Ground-state positivity for the XY model on a tree of five sites

Each site has a spin ½ with Pauli matrices X, Y, Z, and a string is a product of these. Without a trial state, bound ⟨O⟩ from below in every ground state, for
  (a) H = 2X₁X₂ + 2X₂X₃ + 2X₂X₄ + 2X₄X₅ + 2Y₁Y₂ + 2Y₂Y₃ + Y₂Y₄ + 2Y₄Y₅
    O = −X₄X₅
  (b) H = −2X₁X₂ − 4X₂X₃ − 2X₂X₄ − 2X₄X₅ − 2Y₁Y₂ − 2Y₂Y₃ − 2Y₂Y₄ − Y₄Y₅
    O = X₂X₄
  (c) H = −X₁X₂ − X₂X₃ − X₂X₄ − X₄X₅ − Y₁Y₂ − Y₂Y₃ − Y₂Y₄ − 3Y₄Y₅
    O = X₂X₄
  (d) H = 3X₁X₂ + 3X₂X₃ + 2X₂X₄ + 2X₄X₅ + Y₁Y₂ + Y₂Y₃ + Y₂Y₄ + Y₄Y₅
    O = −X₂X₄

Lower bounds are rounded down. Percentages come from the rounded numbers as printed.

(a) No operator A can lower a ground state's energy E₀, so ⟨A†[H, A]⟩ = ⟨A†(H − E₀)A⟩ ≥ 0. Write Re for the Hermitian part. Squares have nonnegative means in any state. Take
  A₁ = 7Y₅ − 6iX₄Z₅
    [H, A₁] = 28iX₄Z₅ − 24Y₅ − 12Y₂Z₄Z₅
    Re(A₁†[H, A₁]) = −336 − 340X₄X₅ − 72Y₂Y₄
  A₂ = 9Y₄ − 8iZ₄X₅ + 4Y₂
    A₂†A₂ = 161 + 144X₄X₅ + 72Y₂Y₄
Let W = Re(A₁†[H, A₁]) + A₂†A₂, and compare it with O term by term:
operator | coefficient in W | in 196·O
X₄X₅ | −340 + 144 = −196 | −196
Y₂Y₄ | −72 + 72 = 0 | 0
1 | −336 + 161 = −175 | 0
So 196·O = W + 175. As ⟨W⟩ ≥ 0, ⟨O⟩ ≥ 25/28 ≥ 0.8928.

Numerically (uncertified) the least mean is 0.964, of which the bound proves 93%.

(b) Take
  A₁ = 3Y₄Y₅ + iX₂Z₄Y₅
    [H, A₁] = −12iX₂Z₄Y₅ − 4Y₄Y₅ − 4Y₁Z₂Z₄Y₅ − 4Z₂Y₃Z₄Y₅ + 2X₂X₄
    Re(A₁†[H, A₁]) = −24 + 40X₂X₄ + 4Y₁Y₂ + 4Y₂Y₃ + 2Y₄Y₅
  A₂ = 5 − 2X₂X₄ − 2Y₁Y₂ − 2Y₂Y₃ − Y₄Y₅
    A₂² = 38 − 20X₂X₄ − 20Y₁Y₂ − 20Y₂Y₃ − 10Y₄Y₅ + 8Y₁Y₃ + 4Y₁Y₂Y₄Y₅ + 4Y₂Y₃Y₄Y₅
Let W = 5Re(A₁†[H, A₁]) + A₂²:
operator | in W | in 180·O
X₂X₄ | 5·40 − 20 = 180 | 180
Y₁Y₂ | 5·4 − 20 = 0 | 0
Y₂Y₃ | 5·4 − 20 = 0 | 0
Y₄Y₅ | 5·2 − 10 = 0 | 0
Y₁Y₃ | 8 | 0
Y₁Y₂Y₄Y₅ | 4 | 0
Y₂Y₃Y₄Y₅ | 4 | 0
1 | 5·(−24) + 38 = −82 | 0
So 180·O = W + 82 − 8Y₁Y₃ − 4Y₁Y₂Y₄Y₅ − 4Y₂Y₃Y₄Y₅. As ⟨W⟩ ≥ 0 and no string's mean exceeds 1 in size, ⟨O⟩ ≥ (82 − 8 − 4 − 4)/180 = 11/30 ≥ 0.3666.

Numerically the least mean is 0.679, of which the bound proves 54%.

(c) Take
  A₁ = 6Y₄Y₅ + iX₂Z₄Y₅
    [H, A₁] = −12iX₂Z₄Y₅ − 2Y₄Y₅ − 2Y₁Z₂Z₄Y₅ − 2Z₂Y₃Z₄Y₅ + 6X₂X₄
    Re(A₁†[H, A₁]) = −24 + 74X₂X₄ + 2Y₁Y₂ + 2Y₂Y₃ + 6Y₄Y₅
Let W = 13Re(A₁†[H, A₁]):
operator | in W | in 962·O
X₂X₄ | 13·74 = 962 | 962
Y₁Y₂ | 13·2 = 26 | 0
Y₂Y₃ | 13·2 = 26 | 0
Y₄Y₅ | 13·6 = 78 | 0
1 | 13·(−24) = −312 | 0
So 962·O = W + 312 − 26Y₁Y₂ − 26Y₂Y₃ − 78Y₄Y₅. Thus ⟨O⟩ ≥ (312 − 26 − 26 − 78)/962 = 7/37 ≥ 0.1891.

Numerically the least mean is 0.226, of which the bound proves 84%.

(d) Take
  A₁ = 7Y₄Y₅ − 4iX₂Z₄Y₅
    [H, A₁] = 28iX₂Z₄Y₅ − 16Y₄Y₅ − 8Y₁Z₂Z₄Y₅ − 8Z₂Y₃Z₄Y₅ + 8X₂X₄
    Re(A₁†[H, A₁]) = −224 − 260X₂X₄ − 32Y₁Y₂ − 32Y₂Y₃ − 32Y₄Y₅
  A₂ = 8Z₂ + 5iY₂X₄ − 2iY₁X₂ − 2iX₂Y₃ + 2Z₂Y₄Y₅
    A₂†A₂ = 101 + 80X₂X₄ + 32Y₁Y₂ + 32Y₂Y₃ + 32Y₄Y₅ + 8Y₁Y₃ + 8Y₁Y₂Y₄Y₅ + 8Y₂Y₃Y₄Y₅
Let W = Re(A₁†[H, A₁]) + A₂†A₂:
operator | in W | in 180·O
X₂X₄ | −260 + 80 = −180 | −180
Y₁Y₂ | −32 + 32 = 0 | 0
Y₂Y₃ | −32 + 32 = 0 | 0
Y₄Y₅ | −32 + 32 = 0 | 0
Y₁Y₃ | 8 | 0
Y₁Y₂Y₄Y₅ | 8 | 0
Y₂Y₃Y₄Y₅ | 8 | 0
1 | −224 + 101 = −123 | 0
So 180·O = W + 123 − 8Y₁Y₃ − 8Y₁Y₂Y₄Y₅ − 8Y₂Y₃Y₄Y₅. Thus ⟨O⟩ ≥ (123 − 8 − 8 − 8)/180 = 0.55.

Numerically the least mean is 0.846, of which the bound proves 65%.